Necessary and sufficient conditions for the well e^(−r) + 12r²e^(−3r) to bind

In the continuum in three dimensions, H = −∇² − g v(r) (ħ = 1, mass ½), with v(r) = e^(−r) + 12r²e^(−3r). For angular momenta ℓ = 0, 1, 4, 5, 6, 7 and 15, bound the coupling at which the first bound state appears.

Bounds and their coefficients are rounded outwards (lower bounds down, sufficient couplings up). The table of lower bounds and the errors come from the printed numbers.

With t = ln r and λ = ℓ + ½, a sector binds exactly when some w(t), which stands for √r times the radial function, has ∫(w′² + λ²w²) dt < g∫q w² dt, where q = r²v. Hölder's inequality and the sharp Sobolev inequality on the line then require g^p I(p) ≥ C(2λ)^(2p−1), with I(p) = ∫q^p dt and C = p^p Γ(p)²/((p − 1)^(p−1) Γ(2p)) (Glaser–Martin–Grosse–Thirring). p = 1 is Bargmann's condition.

I(1) = ∫ [r e^(−r) + 12r³e^(−3r)] dr = 1 + 8/9 = 17/9 ≈ 1.88889, so g ≥ 18λ/17
I(5/4) = ∫ r^(3/2) (e^(−r) + 12r²e^(−3r))^(5/4) dr ≈ 1.73383, so g ≥ 1.6601λ^(6/5)
I(3/2) = ∫ r²(e^(−r) + 12r²e^(−3r))^(3/2) dr ≈ 1.63102, so g ≥ 1.8430λ^(4/3)
I(2) = ∫ [r³e^(−2r) + 24r⁵e^(−4r) + 144r⁷e^(−6r)] dr = 3/8 + 45/64 + 35/81 = 7829/5184 ≈ 1.51022, so g ≥ 1.8792λ^(3/2)
I(3) = ∫ [r⁵e^(−3r) + 36r⁷e^(−5r) + 432r⁹e^(−7r) + 1728r¹¹e^(−9r)] dr ≈ 1.42829, so g ≥ 1.7146λ^(5/3)
I(4) = ∫ [r⁷e^(−4r) + 48r⁹e^(−6r) + 864r¹¹e^(−8r) + 6912r¹³e^(−10r) + 20736r¹⁵e^(−12r)] dr ≈ 1.44391, so g ≥ 1.5653λ^(7/4)
I(6) = ∫ [r¹¹e^(−6r) + 72r¹³e^(−8r) + 2160r¹⁵e^(−10r) + 34560r¹⁷e^(−12r) + 311040r¹⁹e^(−14r) + 1492992r²¹e^(−16r) + 2985984r²³e^(−18r)] dr ≈ 1.62083, so g ≥ 1.3766λ^(11/6)
p → ∞ is Hardy's bound. q peaks at r ≈ 1.46, where dq/dr = −r(r − 2)e^(−r) − 12r³(3r − 4)e^(−3r) vanishes, and q ≤ 1.178 gives g ≥ 500λ²/589.

The resulting lower bounds on g are:
ℓ | p = 1 | 5/4 | 3/2 | 2 | 3 | 4 | 6 | ∞
0 | 0.529 | 0.722 | 0.7313 | 0.664 | 0.540 | 0.465 | 0.386 | 0.212
1 | 1.58 | 2.70 | 3.16 | 3.452 | 3.370 | 3.18 | 2.89 | 1.91
4 | 4.76 | 10.0 | 13.6 | 17.9 | 21.03 | 21.763 | 21.69 | 17.1
5 | 5.82 | 12.8 | 17.8 | 24.2 | 29.3 | 30.91 | 31.342 | 25.6
6 | 6.88 | 15.6 | 22.3 | 31.1 | 38.8 | 41.4 | 42.574 | 35.8
7 | 7.94 | 18.6 | 27.0 | 38.5 | 49.2 | 53.2 | 55.34 | 47.7
15 | 16.4 | 44.5 | 71.2 | 114 | 165 | 189 | 209 | 203

Martin's s-wave condition is g² ∫v dr ∫r²v dr ≥ 1. Here ∫v dr = 1 + 8/9 = 17/9 ≈ 1.88889 and ∫r²v dr = 2 + 32/27 = 86/27 ≈ 3.18519, so g ≥ 0.407.

Any trial w gives a sufficient coupling, the left side's integral over the right's. Calogero's has a kink at r = R, and the Sobolev optimizers are smooth.
ℓ = 0: √min(r/R, R/r) with R = 1.4 gives 1/1.1920, or 0.839. √sech(ln(r/1.4)) gives (3π/8)/1.59458, or 0.7389.
ℓ = 1: min(r/R, R/r)^(3/2) with R = 1.4 gives 3/0.64450, or 4.66. sech(3 ln(r/1.4)/2) gives 4/1.14890, or 3.482.
ℓ = 4: min(r/R, R/r)^(9/2) with R = 1.4 gives 9/0.25273, or 35.7. sech³(3 ln(r/1.4)/2) gives (576/35)/0.7501664, or 21.938.
ℓ = 5: min(r/R, R/r)^(11/2) with R = 1.4 gives 11/0.20887, or 52.7. sech⁵(11 ln(r/1.4)/10) gives (512/21)/0.775735, or 31.430.
ℓ = 6: min(r/R, R/r)^(13/2) with R = 1.4 gives 13/0.17780, or 73.2. sech⁵(13 ln(r/1.5)/10) gives (6656/231)/0.675538, or 42.654.
ℓ = 7: min(r/R, R/r)^(15/2) with R = 1.4 gives 15/0.15470, or 97.0. sech⁵(3 ln(r/1.5)/2) gives (2560/77)/0.596910, or 55.70.
ℓ = 15: min(r/R, R/r)^(31/2) with R = 1.4 gives 31/0.075557, or 411. sech⁸(31 ln(r/1.5)/16) gives (1015808/12155)/0.376965, or 221.7.

A validated node count gives the true thresholds, and relative errors are measured from the middle of its interval. The table has them for the better upper bound and for the best finite p above. Its last columns share out the latter's loss, unless that is negligible, between the two inequalities, in the true state (uncertified).
ℓ | between | upper bound's error | p | its error | Hölder's share | Sobolev's
0 | 0.73649 and 0.73650 | 0.33% | 3/2 | 0.71% | 72% | 28%
1 | 3.4694 and 3.4695 | 0.36% | 2 | 0.50% | 61% | 39%
4 | 21.8470 and 21.8471 | 0.42% | 4 | 0.38% | 56% | 44%
5 | 31.3684 and 31.3685 | 0.20% | 6 | 0.084% | 55% | 45%
6 | 42.5876 and 42.5877 | 0.16% | 6 | 0.032% | 56% | 44%
7 | 55.504 and 55.505 | 0.35% | 6 | 0.30% | 54% | 46%
15 | 219.95 and 219.96 | 0.79% | 6 | 5.0% | 53% | 47%